Is there a gap in a qutrit chain with the moves 01 ↔ 20 and 11 ↔ 21?

Each site of an infinite chain has the states |0⟩, |1⟩, |2⟩, and H = Σhᵢ, where hᵢ acts on 2 consecutive sites as P₁ + P₂ + 2P₃, with orthogonal projectors on
P₁: 3|01⟩ + |20⟩
P₂: 3|11⟩ + |21⟩
P₃: the span of |10⟩, |12⟩, |22⟩
Bound Δ, the infimum of the positive spectrum over all finite defects and domain walls between zero-energy states.

All bounds are rounded outwards (lower ones down, upper ones up). The percentage width comes from the printed bounds, as does the percentage after “at least”, which is rounded down.

The moves conserve the count N(1) + N(2). Up to period 3, the repeating pattern on which no term acts is 0.

Upper bounds. H maps a finite defect in such patterns only to other shapes and positions of it, and any positive level among these is at least Δ. A search of hundreds of defects for low levels gave these examples:
- …000 11 000…, …000 21 000…, …000 201 000… and …000 22 000… form a closed class, which stays in place. On it 10H = [[38,3,3,0], [3,21,0,0], [3,0,30,3], [0,0,3,21]]. Here the lowest level is 2.
- …000 12 000…, …000 202 000…, …000 101 000… and …000 2001 000… form a closed class, which stays in place. On it 10H = [[30,3,3,0], [3,2,0,3], [3,0,58,3], [0,3,3,30]]. Here the lowest level is (15 − √205)/5 ≤ 0.1365.
- …000 1 000… and …000 2 000… form a closed class, which stays in place. On it 10H = [[29,3], [3,1]]. Here the lowest level is (15 − √205)/10 ≤ 0.0682179.

On 3 sites, h₁+h₂ splits the strings on which it acts into connected classes:
001 020: [[9,3], [3,1]]/10, eigenvalues 0, 1
010 200 (and 1 more with this spectrum): [[29,3], [3,1]]/10, characteristic polynomial 5x² − 15x + 1, eigenvalues (15 − √205)/10, (15 + √205)/10
011 021 201 220: [[18,3,3,0], [3,1,0,0], [3,0,10,3], [0,0,3,21]]/10, characteristic polynomial 500x⁴ − 2500x³ + 3950x² − 1950x + 81, eigenvalues 0.0456, 0.845, 1.91, 2.20
022 (and 2 more with this spectrum): 2
101 120 (and 2 more with this spectrum): [[29,3], [3,21]]/10, eigenvalues 2, 3
111 121 211 221: [[18,3,3,0], [3,21,0,0], [3,0,10,3], [0,0,3,21]]/10, characteristic polynomial (5x² − 15x + 9)(10x² − 40x + 39), eigenvalues (15 − 3√5)/10, (20 − √10)/10, (15 + 3√5)/10, (20 + √10)/10
122 (and 1 more with this spectrum): 4

A short certificate, checked exactly, is M = 0.892{h₁,h₂} + 0.108{h₂,h₃} + {h₁,h₃} + ΣᵢΣ_P aᵢ(P) g(P) Pᵢ ≥ 0, where h = Σg(P) P:
projector | g | a₁, a₂, a₃ | g − Σa
P₁ | 1 | 0.827, 0.102, 0.013 | 0.058
P₂ | 1 | −6.8, 5.4, 2.342 | 0.058
P₃ | 2 | 0.001, 1.733, 0.208 | 0.058
The anticommutators have total weight 1 at each distance up to 2, as in H², and farther terms commute and have products ≥ 0. So the translates of M add up to at most H² − 0.058H, and Δ ≥ 0.058.

Lower bounds. Let εₘ be the least nonzero level of m consecutive terms with open ends. Terms more than 1 apart commute, so their products are ≥ 0, and ‖h‖ ≤ 2. Squaring the block and adding its translates, as Knabe did, then gives Δ ≥ (mεₘ − 2)/(m − 1), which no length below makes positive. More flexibly, a semidefinite program makes Σᵢⱼhᵢhⱼ/(m − |i − j|) − γΣhᵢ/m + Y⊗1 − 1⊗Y ≥ 0 on the block, where Y acts on the excited states of m − 1 terms, within each class of strings that they connect. Over all translates Y cancels and only distant products are missing, so H² ≥ γH and Δ ≥ γ.
m | largest matrix | εₘ ≥ | in the class of | unknowns in Y | γ | seconds
2 | 4 | 0.0456 | 011 | 5 | fails (≈ −0.15) | 0.02
3 | 8 | 0.0456 | 0011 | 41 | 0.0682178 | 0.1
4 | 16 | 0.0456 | 00011 | – | not run | 0.05
5 | 32 | 0.0456 | 000011 | – | not run | 0.1
6 | 64 | 0.0456 | 0000011 | – | not run | 0.3
7 | 128 | 0.0456 | 00000011 | – | not run | 0.7
8 | 256 | 0.0456 | 000000011 | – | not run | 1

What mattered at m = 3. Each version of that inequality is limited by a worst block state (uncertified), whose products at distance 0, 1, … add up to about the best γ, in units of its energy. With Y = 0 it has 37, 48, 15% of its energy on successive terms (averaged over degenerate states), whereas Y forces equal shares.
version | % of its energy in the leading parts of h | products by distance | γ
Y = 0 | P₁: 62, P₃: 38 | 1.379, −1.953, ≈0 | none
no products beyond distance 1 | P₁: 67, P₃: 33 | 1.3254, −1.2572 | 0.0682178
full | P₁: 67, P₃: 33 | 1.3254, −1.2572, ≈0 | 0.0682178

So 0.0682178 ≤ Δ ≤ 0.0682179, a width of under 0.001% of the upper bound. The level ε₈ ≤ 0.0457, with ≈0, ≈0, ≈0, ≈0, ≈0, ≈0, 50, 50% of its energy on successive terms, lies at least 33% below Δ: the ends put it inside the bulk gap.